Bounds on the addition energy of a 12-site piece of the triangular lattice in the Hubbard model

The sites, with one orbital each, lie on a triangular grid:

 1   2   3   4
   5       6   7   8       9
                10  11  12

The 16 nearest-neighbour bonds are 1–2–3–4, 6–7–8, 10–11–12, 1–5, 2–5, 3–6, 4–6, 4–7, 7–10, 8–10, 8–11 and 9–12. The Hamiltonian is H = −t Σ hᵢⱼ + Σ εᵢnᵢ + U Σ nᵢ↑nᵢ↓, where hᵢⱼ = Σσ (c†ᵢσ cⱼσ + h.c.) hops along a bond. Here t = 1 and U = 8, so energies are in units of t. The site energy εᵢ is −2 on site 3, and 0 elsewhere.

E(N) is the lowest energy of this finite lattice model with N electrons and any spin. We bound Δ = E(14) + E(12) − 2E(13).

Bounds are rounded outwards (lower ones down, upper ones up). Differences and percentages come from the printed numbers.

The one-electron levels are −3.5277, −2.6598, −1.9233, −1.2679, −0.6544, 0.3925, 1 (three times), 1.1596, 1.4333 and 2.0477, so 13 free electrons leave an open shell, with one in the three orbitals at 1.

energy | N = 12 | N = 13 | N = 14 | second difference
free electrons | −19.2812 | −18.2812 | −17.2812 | 0.0000
least interaction energy | 0 | 8 | 16 | 0
best determinant found (upper bounds) | −5.198 | 0.312 | 6.724 | 0.902
Lanczos vector (upper bounds) | −6.227 | −0.621 | 5.677 | 0.692

The Lanczos vectors have spins 0, 1/2 and 1. To prove Δ > 0, lower bounds on E(12) and E(14) must add up to more than 2×(−0.621) = −1.242. For each N we minimize ⟨H⟩ over moments for which ⟨A†B⟩ is a positive semidefinite matrix and ⟨A†(Σnᵢ − N)⟩ = 0, averaging over the eight permutations of the sites that preserve H, and verify the dual solution in interval arithmetic. For N = 13 every multiplet has a member with total Sᶻ = ½, so that is fixed too. Rung 0 draws A and B from 1, cᵢσ, nᵢ, nᵢ↑nᵢ↓, cᵢ↑cᵢ↓ and the spins Sᵢ, and each later rung adds a family, all together with adjoints, spin-rotated images and i ↔ j.

rung | added | most moments | seconds | E(12) ≥ | E(13) ≥ | E(14) ≥ | Δ ≥ | Δ ≤
0 | – | 525 | 0.4 | −17.264 | −9.849 | −1.213 | −17.235 | 19.148
1 | nᵢ↓cᵢ↑ on the 12 sites | 753 | 0.6 | −8.443 | −3.135 | 3.003 | −4.198 | 5.720
2 | Sᶻᵢcⱼ↑ + S⁻ᵢcⱼ↓ on the 16 bonds | 1716 | 3.4 | −6.744 | −1.422 | 4.860 | −0.642 | 2.294
3 | Sᶻᵢcₖ↑ + S⁻ᵢcₖ↓ on the 13 pairs i, k two bonds apart | 2919 | 11 | −6.547 | −1.305 | 4.959 | −0.346 | 2.060
4 | Sᵢ×Sⱼ on the 16 bonds | 3041 | 14 | −6.547 | −1.304 | 4.959 | −0.346 | 2.058
5 | three-site density matrices, ρ ⪰ 0 on the 20 connected triples | 4259 | 58 | −6.475 | −1.049 | 5.223 | −0.010 | 1.548

No rung decides the sign of Δ, which the trial states put at 0.692. The last brackets on the three energies are 0.248, 0.428 and 0.454 wide, which makes that on Δ 1.558 wide, or 225% of the trial states' |Δ|.

Rung 3 gives these bounds when it is told less about the sector.

rung 3 with | E(12) ≥ | E(13) ≥ | E(14) ≥ | Δ ≥ | Δ ≤
no condition on Sᶻ | −6.547 | −1.314 | 4.959 | −0.346 | 2.078
only ⟨Σnᵢ⟩ = N | −6.547 | −1.314 | 4.959 | −0.346 | 2.078

These are some of the last rung's uncertified moments, with the symmetry-averaged trial states' in brackets.

moment | N = 12 | N = 13 | N = 14
⟨n₁⟩ | 0.991 (0.988) | 1.033 (0.996) | 1.101 (1.088)
⟨n₂⟩ | 0.986 (0.991) | 1.063 (1.087) | 1.135 (1.109)
⟨n₃⟩ | 1.063 (1.068) | 1.419 (1.501) | 1.542 (1.587)
⟨n₄⟩ | 0.987 (0.972) | 1.116 (1.141) | 1.158 (1.151)
⟨n₇⟩ | 0.991 (0.999) | 1.077 (1.060) | 1.176 (1.194)
⟨n₈⟩ | 1.004 (1.018) | 1.053 (1.040) | 1.180 (1.204)
⟨n₉⟩ | 1.000 (1.000) | 1.006 (1.000) | 1.036 (1.024)
Σ⟨nᵢ↑nᵢ↓⟩ | 0.518 (0.486) | 1.366 (1.348) | 2.245 (2.256)

Around other electron numbers, rung 2 gives:

N | E(N) ≥ | E(N) ≤ | Δ ≥ | trial Δ | Δ ≤
9 | −12.657 | −12.264 | – | – | –
10 | −11.244 | −10.660 | −0.629 | 0.334 | 1.502
11 | −9.292 | −8.722 | −0.544 | 0.557 | 1.697
12 | −6.744 | −6.227 | 1.740 | 3.111 | 4.145
13 | −1.422 | −0.621 | −0.642 | 0.692 | 2.294
14 | 4.860 | 5.677 | −0.978 | 0.539 | 2.173
15 | 11.798 | 12.514 | −0.932 | 0.388 | 1.820
16 | 19.236 | 19.739 | −0.381 | 0.695 | 1.701
17 | 27.299 | 27.659 | – | – | –